¹²C in the p3/2–p1/2 shell model with pairing and quadrupole forces

¹²C is modelled as four protons and four neutrons outside an inert ⁴He core, in the finite basis of the orbits 0p3/2 and 0p1/2 at ε = 0 and 3 MeV. They interact only through isovector pairing of time-reversed states, with G = 1.5 MeV (so that a J = 0 pair in one orbit gains (j + ½)G), and the force −0.7 MeV·(r₁r₂/b²)² P₂(cos θ₁₂) between distinct nucleons, for oscillator orbitals of length b. Bound the ground-state energy E, the lowest of 51 levels.

After allowing for any numerical error, bounds are rounded outwards (lower ones down, upper ones up). Gaps come from the printed numbers.

Diagonal elements of the interaction V, in MeV:
p3/2–p3/2, J = 0…3: −3.88, −0.17, 0.53, −0.17
p3/2–p1/2, J = 1, 2: −0.88, −0.17 (T = 0) and 0.88, 0.17 (T = 1)
p1/2–p1/2, J = 0, 1: −1.50, 0
Between J = 0 pairs in p3/2, p1/2, V ≈ [−3.88, −3.36; −3.36, −1.50].

Average over all determinants of protons (p3/2)⁴, neutrons (p3/2)⁴. Pair counts times means of the unrounded V, isospin 0 then 1, are 10·(−0.175) + 18·(−0.208) for p3/2–p3/2. With Σε = 0, this centroid gives E ≤ −5.49.

H is the sum over 28 pairs of V + (ε₁ + ε₂)/7, whose lowest eigenvalues, with their (J, T), are at least −5.987 (0, 1), −1.486 (1, 0), −0.176 (3, 0) and 0.067 (2, 1). So E ≥ 28·(−5.987) ≥ −167.64. By Yang's bound one pair state holds at most 8·6/(2·12) = 2 pairs, so filling the multiplets gives E ≥ 6·(−5.987) + 6·(−1.486) + 14·(−0.176) + 2·0.067 ≥ −47.17.

Minimizing ⟨H⟩ over two-body density matrices that obey necessary conditions gives a lower bound. Coupled to good angular momentum, the matrix has 15 entries. D, Q and G require ⟨O†O⟩ ≥ 0 for O = aa, a†a† and a†a, and T1 and T2 require ⟨O†O + OO†⟩ ≥ 0 for a†a†a† and a†a†a, in blocks labelled by the rank and isospin of O. Where a row's optimum clearly violates a block not yet imposed, one is named.
conditions | blocks, largest size | E ≥ | gap | violated eigenvalue | time
D | 6, 3 | −167.616 | 2938% | G(1, 0): −4.3 | 20 ms
DQ | 12, 3 | −31.309 | 384% | G(1, 0): −0.94 | 20 ms
DG | 14, 4 | −11.623 | 15% | Q(1, 1): −0.0088 | 20 ms
DQG | 20, 4 | −11.556 | 14% | T2(3/2, 1/2): −0.033 | 30 ms
+T1 | 27, 5 | −11.556 | 14% | T2(3/2, 1/2): −0.033 | 50 ms
+T2 | 36, 17 | −10.839 | 0.24% | – | 90 ms
From above, Hartree–Fock (70 ms) gives −5.499 and diagonalization (51 states, 10 ms) gives −10.826. So −10.839 ≤ E ≤ −10.826 MeV, with the lower bound from the +T2 row, whose own certificate isn't printed. Gaps to that upper bound are shares of 5.336 MeV, the trial state's gain below the centroid.

In the trial state, the DQG certificate's squares make up its gap of 0.730 MeV (Q 58%, G 42%). Of its 8 G blocks, these matter most. Listed, from unrounded values, are the lowest eigenvalue at the DQ optimum, the MeV lost if the block is dropped, its squares' value in the trial state, and the main transitions in its leading square.
block | eigenvalue | loss | value | transitions
(1, 0) | −0.94 | 5.8 | 0.11 | 91% p3/2→p3/2, 7% p1/2→p3/2
(2, 0) | −0.70 | 1.5 | 0.15 | 73% p1/2→p3/2, 27% p3/2→p1/2
(0, 1) | 0.53 | 0.38 | <0.001 | 67% p3/2→p3/2, 33% p1/2→p1/2
(3, 0) | −0.53 | 0.16 | 0.05 | 100% p3/2→p3/2

The orbits' occupations (uncertified), and the number of pairs in the fullest J = 0 isotriplet, with I the total spin:
optimum | p3/2 | p1/2 | pairs | ⟨I²⟩
DQ | 5.89 | 2.11 | 6.89 | −18.7
DQG | 6.55 | 1.45 | 3.26 | 0.0
+T1 | 6.56 | 1.44 | 3.25 | 0.0
+T2 | 6.80 | 1.20 | 3.17 | 0.008
Hartree–Fock | 8.00 | 0 | 3.00 | 0
diagonalization | 6.80 | 1.20 | 3.17 | 0

The lowest level of each of these spins, with the same H, has these two lower bounds and upper bound:
I | DQG | +T2 | E ≤
0 | −11.56 | −10.84 | −10.82
2 | −8.63 | −6.63 | −4.73
4 | 3.36 | 4.81 | 4.82
Above the I = 0 level, I = 2 lies at 4.19 to 6.11 and I = 4 lies at 15.63 to 15.66 MeV.